Counting the levels of a potential that changes its power

In the continuum in three dimensions, H = −∇² + V(r) (ħ = 1, mass ½), with V(r) = 30√(1 + r⁴). For E = 120, 90 and 70, limit the number N(ℓ) of levels below E with angular momentum ℓ, and the total Σ(2ℓ + 1)N(ℓ).

Limits and their constants are rounded outwards to the digits shown (lower ones down, upper ones up), before being turned into whole counts. The tables' limits and the percentages come from the printed numbers.

In t = ln r, N(ℓ) counts the levels of −d²/dt² − q below −λ², where λ = ℓ + ½ and q = r²(E − V). At E = 120, q = 30r²(4 − √(1 + r⁴)), which peaks at r ≈ 1.4 and vanishes at 1.97. As q ≤ 105.85 ≤ 10.5², only ℓ ≤ 9 can count (Hardy). Each nodal interval needs its own share of ∫q₊^p dt, where q₊ = max(q, 0) (Bargmann for p = 1, otherwise Glaser–Martin–Grosse–Thirring):
∫q₊ dt ≈ 100.71, times 1/2, gives N ≤ 50.36/λ
∫q₊² dt ≈ 7087.5, times 3/16, gives N ≤ 1329/λ³
∫q₊⁴ dt ≈ 5.4480×10⁷, times 945/8192, gives N ≤ 6285000/λ⁷
∫√q₊ dt ≈ 15.503, times 2/π, gives N ≤ 9.87, as V is monotonic (Calogero–Cohn)
Solvable wells in t, with y ∝ r^b, give both limits. Morse's c + A(2y − y²) has ⌈(√A − √(λ² − c))/|b| − ½⌉ levels. A negative count means none. Interval arithmetic proves:
(a) Aimed at ℓ = 6, y = (r/1.4)² allows q ≥ −14.53 + 120(2y − y²), so N ≥ ⌈4.977 − √(λ² + 14.53)/2⌉.
(b) Aimed at ℓ = 0, y = (r/1.3)² allows q ≥ −1.3 + 86(2y − y²), so N ≥ ⌈4.136 − √(λ² + 1.3)/2⌉.
(c) Aimed at ℓ = 0, y = (r/1.4)² allows q ≤ 110(2y − y²), so N ≤ ⌈4.745 − λ/2⌉.
The table has the three integral limits that depend on λ, which are to be rounded down, and the lettered ones, which are to be rounded up. Then come the range that all the limits prove, Calogero and Cohn's included, and the true N from a validated node count.
ℓ | p=1 | p=2 | p=4 | (a) | (b) | (c) | proved | N
0 | 100.8 | 10700 | 805000000 | 3.05 | 3.51 | 4.50 | 4–5 | 5
1 | 33.6 | 394 | 368000 | 2.92 | 3.19 | 3.995 | 4 | 4
2 | 20.2 | 85.1 | 10300 | 2.69 | 2.76 | 3.50 | 3–4 | 4
3 | 14.4 | 30.998 | 977 | 2.38 | 2.29 | 2.995 | 3 | 3
4 | 11.2 | 14.6 | 169 | 2.02 | 1.81 | 2.50 | 3 | 3
5 | 9.16 | 7.99 | 41.3 | 1.63 | 1.32 | 1.995 | 2 | 2
6 | 7.75 | 4.84 | 12.9 | 1.20 | 0.83 | 1.50 | 2 | 2
7 | 6.72 | 3.16 | 4.71 | 0.77 | 0.34 | 0.995 | 1 | 1
8 | 5.93 | 2.17 | 1.97 | 0.31 | −0.16 | 0.50 | 1 | 1
9 | 5.31 | 1.56 | 0.90 | −0.15 | −0.65 | −0.005 | 0 | 0
The total, 165, is bracketed by 4 + 12 + 15 + 21 + 27 + 22 + 26 + 15 + 17 = 159 and 5 + 12 + 20 + 21 + 27 + 22 + 26 + 15 + 17 = 165. For ℓ ≤ 9, Bargmann alone allows 956, and all the integrals 416. Numerically, as λ rises from ½, N drops at λ ≈ 0.87, 2.92, 5.01, 7.13 and 9.24. These have Σλ ≈ 25.17 and Σλ³ ≈ 1303, which are 50% and 98% of their Lieb–Thirring limits, 50.36 and 1329.

At E = 90, q = 30r²(3 − √(1 + r⁴)), which peaks at r ≈ 1.2 and vanishes at 1.68. As q ≤ 53.9 ≤ 7.5², only ℓ ≤ 6 can count. The integrals are about 50.419, 1800.0, 3579400 and 10.927, so N ≤ 25.21/λ, 337.6/λ³, 413000/λ⁷ and 6.96.
(a) Aimed at ℓ = 4, y = (r/1.2)² allows q ≥ −10.5 + 64(2y − y²), so N ≥ ⌈3.500 − √(λ² + 10.5)/2⌉.
(b) Aimed at ℓ = 0, y = (r/1.2)^(5/2) allows q ≥ 52(2y − y²), so N ≥ ⌈2.384 − 2λ/5⌉.
(c) Aimed at ℓ = 0, y = (r/1.2)² allows q ≤ 55(2y − y²), so N ≤ ⌈3.209 − λ/2⌉.
ℓ | p=1 | p=2 | p=4 | (a) | (b) | (c) | proved | N
0 | 50.5 | 2710 | 52900000 | 1.86 | 2.18 | 2.96 | 3 | 3
1 | 16.9 | 101 | 24200 | 1.71 | 1.78 | 2.46 | 2–3 | 3
2 | 10.1 | 21.7 | 677 | 1.45 | 1.38 | 1.96 | 2 | 2
3 | 7.21 | 7.88 | 64.2 | 1.11 | 0.98 | 1.46 | 2 | 2
4 | 5.61 | 3.71 | 11.1 | 0.72 | 0.58 | 0.96 | 1 | 1
5 | 4.59 | 2.03 | 2.72 | 0.30 | 0.18 | 0.46 | 1 | 1
6 | 3.88 | 1.23 | 0.85 | −0.14 | −0.22 | −0.04 | 0 | 0
The total, 56, is bracketed by 3 + 6 + 10 + 14 + 9 + 11 = 53 and 3 + 9 + 10 + 14 + 9 + 11 = 56.

At E = 70, q = 70r² − 30r²√(1 + r⁴), which peaks at r ≈ 1.1 and vanishes at 1.45. As q ≤ 27.96 ≤ 5.5², only ℓ ≤ 4 can count. The integrals are about 25.711, 474.07, 252840 and 7.7743, so N ≤ 12.86/λ, 88.89/λ³, 29170/λ⁷ and 4.95.
(a) Aimed at ℓ = 3, y = r² allows q ≥ −4.28 + 30(2y − y²), so N ≥ ⌈2.238 − √(λ² + 4.28)/2⌉.
(b) Aimed at ℓ = 0, y = r^(5/2) allows q ≥ 26(2y − y²), so N ≥ ⌈1.539 − 2λ/5⌉.
(c) Aimed at ℓ = 0, y = (r/1.1)² allows q ≤ 29(2y − y²), so N ≤ ⌈2.193 − λ/2⌉.
ℓ | p=1 | p=2 | p=4 | (a) | (b) | (c) | proved | N
0 | 25.8 | 712 | 3740000 | 1.17 | 1.33 | 1.95 | 2 | 2
1 | 8.58 | 26.4 | 1710 | 0.96 | 0.93 | 1.45 | 1–2 | 2
2 | 5.15 | 5.69 | 47.8 | 0.61 | 0.53 | 0.95 | 1 | 1
3 | 3.68 | 2.08 | 4.54 | 0.20 | 0.13 | 0.45 | 1 | 1
4 | 2.86 | 0.98 | 0.79 | −0.24 | −0.27 | −0.05 | 0 | 0
The total, 20, is bracketed by 2 + 3 + 5 + 7 = 17 and 2 + 6 + 5 + 7 = 20.

Where the rounded working above lands on a short decimal, the bound is taken one unit further out, to allow for the digits not shown.